The ground-state spin of spins 3/2 on a tetrahedron with a bridging site beside each edge

All 10 sites have spin s = 3/2. H = Σ J Sᵢ·Sⱼ over 18 bonds:
J = 1 on 1–2, 1–3, 1–4, 1–5, 1–6, 1–7, 2–3, 2–4, 2–5, 2–8, 2–9, 3–4, 3–6, 3–8, 3–10, 4–7, 4–9, 4–10
Without diagonalizing, which total spin from 0 to 15 has the least energy E(S)? M is the total Sᶻ.

Bounds are rounded outwards (lower ones down, upper ones up). Differences and the percentage come from the printed bounds.

Lieb–Mattis fails on the loop 1–2–3–1, with its 3 antiferromagnetic bonds. A best collinear state turns 2, 3, 4 down and frustrates 1–5, 1–6, 1–7, 2–3, 2–4, 3–4, for an energy −40.5 + 2×13.5 = −13.5 and |M| = 6. Others tie with it at |M| = 0 and 3.

S(A) sums the spins on the sites A, and a ⊗ b → c gives the sizes of two spins and of their sum. In a coupled state Sᵢ acts as gᵢS(A) (projection theorem), with g = 1 at first. Joining A to B adds the energy K times the product S(A)·S(B), where K = Σ J gᵢgⱼ over the bonds between them:
  Align S(1,4,8) to 9/2: g = 1/3, inner bonds 1×2.25 = 2.25.
  Align S(2,6,10) to 9/2: g = 1/3.
  Align S(3,5,9) to 9/2: g = 1/3.
  S(2,6,10) with S(3,5,9), 9/2 ⊗ 9/2 → 4: product (20 − 24.75 − 24.75)/2 = −14.75, K = 5×1×(1/3)×(1/3) = 5/9, energy −295/36; g scales by 1/2 and 1/2.
  S(2,3,5,6,9,10) with S₇, 4 ⊗ 3/2 → 11/2: product (35.75 − 20 − 3.75)/2 = 6, K = 0, energy 0; g scales by (20 + 6)/35.75 = 8/11 and 3/11.
  S(1,4,8) with S(2,3,5,6,7,9,10), 9/2 ⊗ 11/2 → 1: product (2 − 24.75 − 35.75)/2 = −29.25, K = 10×1×(4/33)×(1/3) + 2×1×(3/11)×(1/3) = 58/99, energy −377/22.
So min E ≤ 2.25 − 295/36 − 377/22 = −2285/99, with S = 1. A matrix-product state certifies E(0) ≤ −25.214. Any sector with a lower bound above that is out.

Split H − 4.5M into solvable pieces, whose minima add up to a lower bound. M′ is a piece's own M:
  0.4 S₁·S(5,6,7) − 1.8M′ is least at 3/2 ⊗ 9/2 → 4: 0.4×(−4.25) − 1.8×4 = −8.9; likewise S₂·S(5,8,9), S₃·S(6,8,10) and S₄·S(7,9,10)
  0.3 S(1,2,5)² − 0.9M′ is least at spin 1/2: 0.3×0.75 − 0.9×(1/2) = −0.225; likewise S(1,3,6)², S(1,4,7)², S(2,3,8)², S(2,4,9)² and S(3,4,10)²
  0.2 S(1,2,3,4)² is least at spin 0: 0.2×0 = 0
Bonds in several pieces get their full J: 0.6 + 0.4 = 1 on 1–2, 1–5 (and bonds equivalent by symmetry). The pieces' fields total 1.8 + 3×0.9 = 4.5 on 1, 2, 3, 4; 2×1.8 + 0.9 = 4.5 on 5…10. Subtract the squares' s(s+1) terms, 23.25. The sum is −4×8.9 − 6×0.225 − 23.25 = −60.2, so at M = S, E(S) ≥ −60.2 + 4.5S. That reaches −25.214 at S ≈ 7.77, and excludes S ≥ 8.

A moment bound minimizes ⟨H⟩ requiring only ⟨O†O⟩ ≥ 0 for spin polynomials O of a given degree (at degree 3, scalars and vectors on connected sites), and that S² acts as S(S+1) in the moments used. Optimality adds two facts about a sector's lowest state: ⟨[H, Sᵢ·Sⱼ×Sₖ]⟩ = 0, and ⟨[O, [H, O]]⟩ ≥ 0 for O = Σ c Sᵢ·Sⱼ. Certified bounds on E(S) (costs are for S = 3), with a dash where one wasn't run:
S | multiplets | degree 1 (5 moments, <0.1 s) ≥ | degree 2 (69, <0.1 s) ≥ | + optimality (69, 0.1 s) ≥ | + degree 3 (372, 0.5 s) ≥ | trial ≤
0 | 4269 | −33.481 | −26.404 | −26.176 | −25.580 | −25.214
1 | 11,925 | −33.438 | −26.459 | −26.261 | −25.668 | −25.009
2 | 17,225 | −33.338 | −26.522 | −26.317 | −25.735 | −24.845
3 | 19,425 | −33.152 | −26.568 | −26.335 | −25.744 | −24.960
4 | 18,657 | −32.819 | −26.413 | −26.116 | −25.449 | −24.623
5 | 15,753 | −32.232 | −25.373 | −25.115 | −24.450 | –
6 | 11,845 | −31.206 | −23.392 | – | – | –
7 | 7965 | −29.500 | −20.467 | – | – | –
The spins not listed are already excluded.

Degree 1 removes none; degree 2 removes S = 6 and 7; optimality removes S = 5; degree 3 removes none. E(0) is enclosed to 0.366 (1.5% of 25.214). The bounds don't decide among S = 0 to 4. The trial energy for S = 1 is 0.205 above that for 0, and E(1) is enclosed to 0.659.